Slowest relaxation of a stirred mixture of 3 species

N particles react by
2A ⇌ A + B, k = 1 forward, 1 back
2A ⇌ A + C, k = 3 forward, 2 back
2A ⇌ B + C, k = 3 forward, 2 back
A + B ⇌ A + C, k = 3 forward, 2 back
2B ⇌ B + C, k = 3 forward, 2 back
2B ⇌ 2C, k = 9 forward, 4 back
at rates k·nn′/N, or k·n(n − 1)/N for like reactants. Bound the master equation's least nonzero decay rate Δ, over all compositions, as N → ∞.

All bounds are rounded outwards (lower ones down, upper ones up). The percentage width comes from the printed bounds.

Write dp/dt = −Hp/N. Detailed balance holds at A:B:C = 2:2:3, so H is similar to a sum of positive terms hᵢⱼ, one for each pair of particles. Two particles: H = [[14,−1,−2,0,−2,0], [−2,4,−2,0,0,0], [−6,−3,4,0,0,0], [0,0,0,24,−2,−8], [−6,0,0,−6,4,0], [0,0,0,−18,0,8]] on AA,AB,AC,BB,BC,CC. So a pair term has norm at most 30.782.

Upper bounds. The fractions obey a′ = −10a² + ab + 2ac + 4bc, b′ = 4a² − 4ab + 2ac − 21b² + 8c², c′ = 6a² + 3ab − 4ac + 21b² − 4bc − 8c². Near an equilibrium, linear observables are eigenfunctions up to an error of order 1/√N, so each nonzero eigenvalue x of the linearized dynamics is at least Δ. Its matrix is minus the Jacobian. For example, by composition A:B:C,
2:2:3 has [[32,−14,−12], [−14,92,−52], [−18,−78,64]]/7, x(7x² − 188x + 916) = 0, so Δ ≤ (94 − 2√606)/7 ≤ 6.3952.

Lower bounds. H² sums products of pair terms that coincide (≥ 0), share one particle (T) or are disjoint (R ≥ 0). If T + tR ≥ κH for n particles and some fixed t, averaging over the n-subsets of N particles gives T + tR(n − 3)/(N − 3) ≥ κH(N − 2)/(n − 2). For large N the left side is at most H², so Δ ≥ κ/(n − 2). For n = 3, κ is the least generalized eigenvalue away from the zero mode. On the class of connected states on which H acts:
AAA,AAB,AAC,ABB,ABC,ACC,BBB,BBC,BCC,CCC: H = [[42,−2,−4,0,−2,0,0,0,0,0], [−6,22,−4,−2,−2,0,0,−4,0,0], [−18,−6,22,0,−1,−4,0,0,−4,0], [0,−2,0,32,−4,−8,0,0,0,0], [−18,−6,−2,−12,12,−4,0,0,0,0], [0,0,−6,−18,−3,16,0,0,0,0], [0,0,0,0,0,0,72,−4,−8,0], [0,−6,0,0,0,0,−18,32,−4,−24], [0,0,−6,0,0,0,−54,−6,16,0], [0,0,0,0,0,0,0,−18,0,24]], T = [[1218,−68,−176,16,−64,24,0,8,16,0], [−204,290,−124,−60,−14,40,36,−144,32,96], [−792,−186,340,96,26,−80,216,36,−80,0], [48,−60,64,440,−80,−112,0,0,0,0], [−576,−42,52,−240,156,−32,0,0,0,0], [162,90,−120,−252,−24,160,0,0,0,0], [0,12,48,0,0,0,3492,−256,−432,96], [36,−216,36,0,0,0,−1152,764,16,−576], [108,72,−120,0,0,0,−2916,24,448,0], [0,108,0,0,0,0,324,−432,0,384]], κ = −0.6464
That proves nothing.

Lower bounds on Δ as n grows. Knabe's version uses only the n-particle gap ε and the pair term's norm, and the other columns are κ/(n − 2):
n | largest matrix | gap ε of H ≥ | Knabe (ε − 30.782)/(n − 2) | t = 0 | t = 1 | t = 100 | seconds
3 | 10 | 3.072 | none | fails (≈ −0.65) | fails (≈ −0.65) | fails (≈ −0.65) | 0.02
4 | 15 | 5.855 | none | 0.204 | 0.928 | 6.02 | 0.03
5 | 21 | 9.422 | none | 0.638 | 1.70 | 6.26 | 0.04
7 | 36 | 19.05 | none | 1.02 | 2.77 | 6.345 | 0.03
10 | 66 | 39.64 | 1.10 | 1.26 | 4.00 | 6.369 | 0.04
15 | 136 | 79.47 | 3.74 | 1.44 | 5.07 | 6.380 | 0.1
25 | 351 | 145 | 4.966 | 1.59 | 5.68 | 6.3874 | 0.6

So 6.3874 ≤ Δ ≤ 6.3952, a width of 0.12% of the upper bound. A worst state (uncertified) at n = 25, t = 100 has mean composition 30:28:42%, against 29:29:43% (100% in all before rounding) for the best equilibrium above.